Ground-state bootstrap of a Fermi–Pasta–Ulam–Tsingou chain with fixed ends

On the whole of ℝ⁴, with ħ = 1, H = ½(p_x² + p_y² + p_z² + p_w²) + V and
  V = −0.5[x² + (y − x)² + (z − y)² + (w − z)² + w²] + 0.25[x³ + (y − x)³ + (z − y)³ + (w − z)³ − w³] + 0.25[x⁴ + (y − x)⁴ + (z − y)⁴ + (w − z)⁴ + w⁴].
Bound the ground energy E₀ on both sides.

Bounds, including derived ones, are rounded outwards (lower ones down, upper ones up). Widths and growth factors come from the printed numbers.

Expanded, V = 0.5x⁴ − x³y + 1.5x²y² − xy³ + 0.5y⁴ − y³z + 1.5y²z² − yz³ + 0.5z⁴ − z³w + 1.5z²w² − zw³ + 0.5w⁴ + 0.75x²y − 0.75xy² + 0.75y²z − 0.75yz² + 0.75z²w − 0.75zw² − x² + xy − y² + yz − z² + zw − w². The ground state is invariant under (x, y, z, w) → (−w, −z, −y, −x). The partial derivatives of V are
  V_x = 2x³ − 3x²y + 3xy² − y³ + 1.5xy − 0.75y² − 2x + y
  V_y = −x³ + 3x²y − 3xy² + 2y³ − 3y²z + 3yz² − z³ + 0.75x² − 1.5xy + 1.5yz − 0.75z² + x − 2y + z
  V_z = −y³ + 3y²z − 3yz² + 2z³ − 3z²w + 3zw² − w³ + 0.75y² − 1.5yz + 1.5zw − 0.75w² + y − 2z + w
  V_w = −z³ + 3z²w − 3zw² + 2w³ + 0.75z² − 1.5zw + z − 2w
Stationarity, ⟨[H, O]⟩ = 0, gives
  O = xp_x: ⟨p_x²⟩ = 2⟨x⁴⟩ − 3⟨x³y⟩ + 3⟨x²y²⟩ − ⟨xy³⟩ + 1.5⟨x²y⟩ − 0.75⟨xy²⟩ − 2⟨x²⟩ + ⟨xy⟩
  O = yp_y: ⟨p_y²⟩ = −⟨x³y⟩ + 3⟨x²y²⟩ − 3⟨xy³⟩ + 2⟨y⁴⟩ − 3⟨y³z⟩ + 3⟨y²z²⟩ − ⟨yz³⟩ + 0.75⟨x²y⟩ − 1.5⟨xy²⟩ + 1.5⟨y²z⟩ − 0.75⟨yz²⟩ + ⟨xy⟩ − 2⟨y²⟩ + ⟨yz⟩
  O = p_x: 2⟨x³⟩ − 3⟨x²y⟩ + 3⟨xy²⟩ − ⟨y³⟩ + 1.5⟨xy⟩ − 0.75⟨y²⟩ − 2⟨x⟩ + ⟨y⟩ = 0
  O = p_y: −⟨x³⟩ + 3⟨x²y⟩ − 3⟨xy²⟩ + 2⟨y³⟩ − 3⟨y²z⟩ + 3⟨yz²⟩ − ⟨z³⟩ + 0.75⟨x²⟩ − 1.5⟨xy⟩ + 1.5⟨yz⟩ − 0.75⟨z²⟩ + ⟨x⟩ − 2⟨y⟩ + ⟨z⟩ = 0
  O = xp_y − yp_x: −⟨x⁴⟩ + ⟨x³y⟩ − ⟨xy³⟩ − 3⟨xy²z⟩ + 3⟨xyz²⟩ − ⟨xz³⟩ + ⟨y⁴⟩ + 0.75⟨x³⟩ − 1.5⟨x²y⟩ − 1.5⟨xy²⟩ + 1.5⟨xyz⟩ − 0.75⟨xz²⟩ + 0.75⟨y³⟩ + ⟨x²⟩ + ⟨xz⟩ − ⟨y²⟩ = 0
  O = xp_z − zp_x: −2⟨x³z⟩ + 3⟨x²yz⟩ − ⟨xy³⟩ − 3⟨xyz²⟩ + 2⟨xz³⟩ − 3⟨xz²w⟩ + 3⟨xzw²⟩ − ⟨xw³⟩ + ⟨y³z⟩ + 0.75⟨xy²⟩ − 3⟨xyz⟩ + 1.5⟨xzw⟩ − 0.75⟨xw²⟩ + 0.75⟨y²z⟩ + ⟨xy⟩ + ⟨xw⟩ − ⟨yz⟩ = 0
So E₀ = ⟨ε⟩, with ε = 1.5x⁴ − 3x³y + 4.5x²y² − 3xy³ + 1.5y⁴ − 3y³z + 4.5y²z² − 3yz³ + 1.5z⁴ − 3z³w + 4.5z²w² − 3zw³ + 1.5w⁴ + 1.875x²y − 1.875xy² + 1.875y²z − 1.875yz² + 1.875z²w − 1.875zw² − 2x² + 2xy − 2y² + 2yz − 2z² + 2zw − 2w².

Every state has ⟨O†O⟩ ≥ 0, and the ground state also has ⟨O†[H, O]⟩ ≥ 0, as O cannot lower its energy. For O = ∂_x + W, with a polynomial W, these are ⟨P⟩ ≥ 0 and ⟨N⟩ ≥ 0, where
  P = xV_x + W² − W_x, N = ½V_xx − 2WV_x + 0.5|∇W|², and likewise in the other variables.

From above:
  O = ∂_x + 2.4x: N₁ = −9.6x⁴ + 14.4x³y − 14.4x²y² + 4.8xy³ − 7.2x²y + 3.6xy² + 12.6x² − 7.8xy + 1.5y² + 0.75y + 1.88
  O = ∂_y + 3y: N₂ = 6x³y − 18x²y² + 18xy³ − 12y⁴ + 18y³z − 18y²z² + 6yz³ − 4.5x²y + 9xy² − 9y²z + 4.5yz² + 1.5x² − 9xy + 15y² − 9yz + 1.5z² − 0.75x + 0.75z + 3.5
  O = ∂_z + 3z: N₃ = 6y³z − 18y²z² + 18yz³ − 12z⁴ + 18z³w − 18z²w² + 6zw³ − 4.5y²z + 9yz² − 9z²w + 4.5zw² + 1.5y² − 9yz + 15z² − 9zw + 1.5w² − 0.75y + 0.75w + 3.5
  O = ∂_w + 2.4w: N₄ = 4.8z³w − 14.4z²w² + 14.4zw³ − 9.6w⁴ − 3.6z²w + 7.2zw² + 1.5z² − 7.8zw + 12.6w² − 0.75z + 1.88
  −ε − 0.17N₁ − 0.14N₂ − 0.14N₃ − 0.17N₄ − 0.07V_x − 0.01V_y + 0.01V_z + 0.07V_w = 0.132x⁴ − 0.288x³y + 0.468x²y² − 0.336xy³ + 0.18y⁴ − 0.36y³z + 0.54y²z² − 0.36yz³ + 0.18z⁴ − 0.336z³w + 0.468z²w² − 0.288zw³ + 0.132w⁴ − 0.13x³ + 0.159x²y − 0.177xy² + 0.04y³ + 0.075y²z − 0.075yz² − 0.04z³ + 0.177z²w − 0.159zw² + 0.13w³ − 0.3595x² + 0.496xy − 0.505y² + 0.49yz − 0.505z² + 0.496zw − 0.3595w² + 0.235x − 0.0625y + 0.0625z − 0.235w − 1.6192
This is −2.5 plus a sum of squares, whose exact Gram matrix has size 13.
Hence E₀ ≤ 2.5.

Give weight 1 to x, y, z and w and weight 2 to each momentum. Both conditions, for all O up to a total weight, and stationarity, for products of two such O, form a semidefinite program in the moments. Its least and greatest ⟨H⟩ bound E₀, and its duals are checked exactly. The width between the bounds is relative to the zero-point energy, E₀ − min V ≈ 2.43.

constraints | free moments | lower | upper | width | seconds
⟨V⟩ with position moments only | 37 | −1.5821 | none | — | 0.04
weight 2, without ⟨O†[H, O]⟩ ≥ 0 | 33 | −0.59 | none | — | 0.08
weight 2 (19 operators) | 53 | −0.59 | 1.97 | 1.1 | 0.1
weight 3 (55 operators) | 205 | 0.805 | 1.26 | 0.19 | 5

Trial states give E₀ ≤ 1.16 (Hartree product) and E₀ ≤ 0.857 (20 oscillator states a variable).

With constraints left out at weight 3, each bound's distance from the opposite end of the best interval, [0.805, 0.857], grows by the factor in brackets:

restriction | lower | upper
momenta appear in no product | 0.778 (×1.5) | 1.84 (×2.3)
no O above weight 2 mixes three variables | 0.801 (×1.1) | 1.26 (×1.0)
⟨O†O⟩ only without momenta | −1.95 (×54) | 1.77 (×2.1)
⟨O†O⟩ only to weight 2 | −0.59 (×28) | 1.87 (×2.3)
no O of weight 3 acts on y or z | −0.22 (×21) | 1.80 (×2.2)

The same constraints bound other means. The further columns are uncertified.

mean of | certified at weight 3 | a loose optimum at weight 2, without ⟨O†[H, O]⟩ ≥ 0 | Hartree product state
x | [−0.18, 0.32] | 0.057 | 0.26
y | [−0.11, 0.17] | 0.018 | 0.064
x² | [0.51, 0.84] | 1.09 | 0.48
y² | [0.50, 1.11] | 1.39 | 0.37
xy | [0.12, 0.55] | 0.60 | 0.017
yw | [−0.03, 0.45] | 0.42 | −0.017
x⁴ | [0.77, 1.49] | 1.25 | 0.58
p_x² | [0.54, 0.81] | 0.32 | 0.64

The covariance of x and y is in [0.06, 0.59], so they are correlated. O = 0.78x + y + z + 0.78w − 0.11x² − 0.06xy − 0.02xz + 0.02yw + 0.06zw + 0.11w² has zero mean, ⟨O[H, O]⟩ ≤ 1.7546 and ⟨O²⟩ ≥ 2.6583, so E₁ − E₀ ≤ 0.661 (diagonalization gives 0.412). The variance of y is at least 0.471, so the dipole sum rule makes its polarizability at least 4 × 0.471² ≥ 0.887.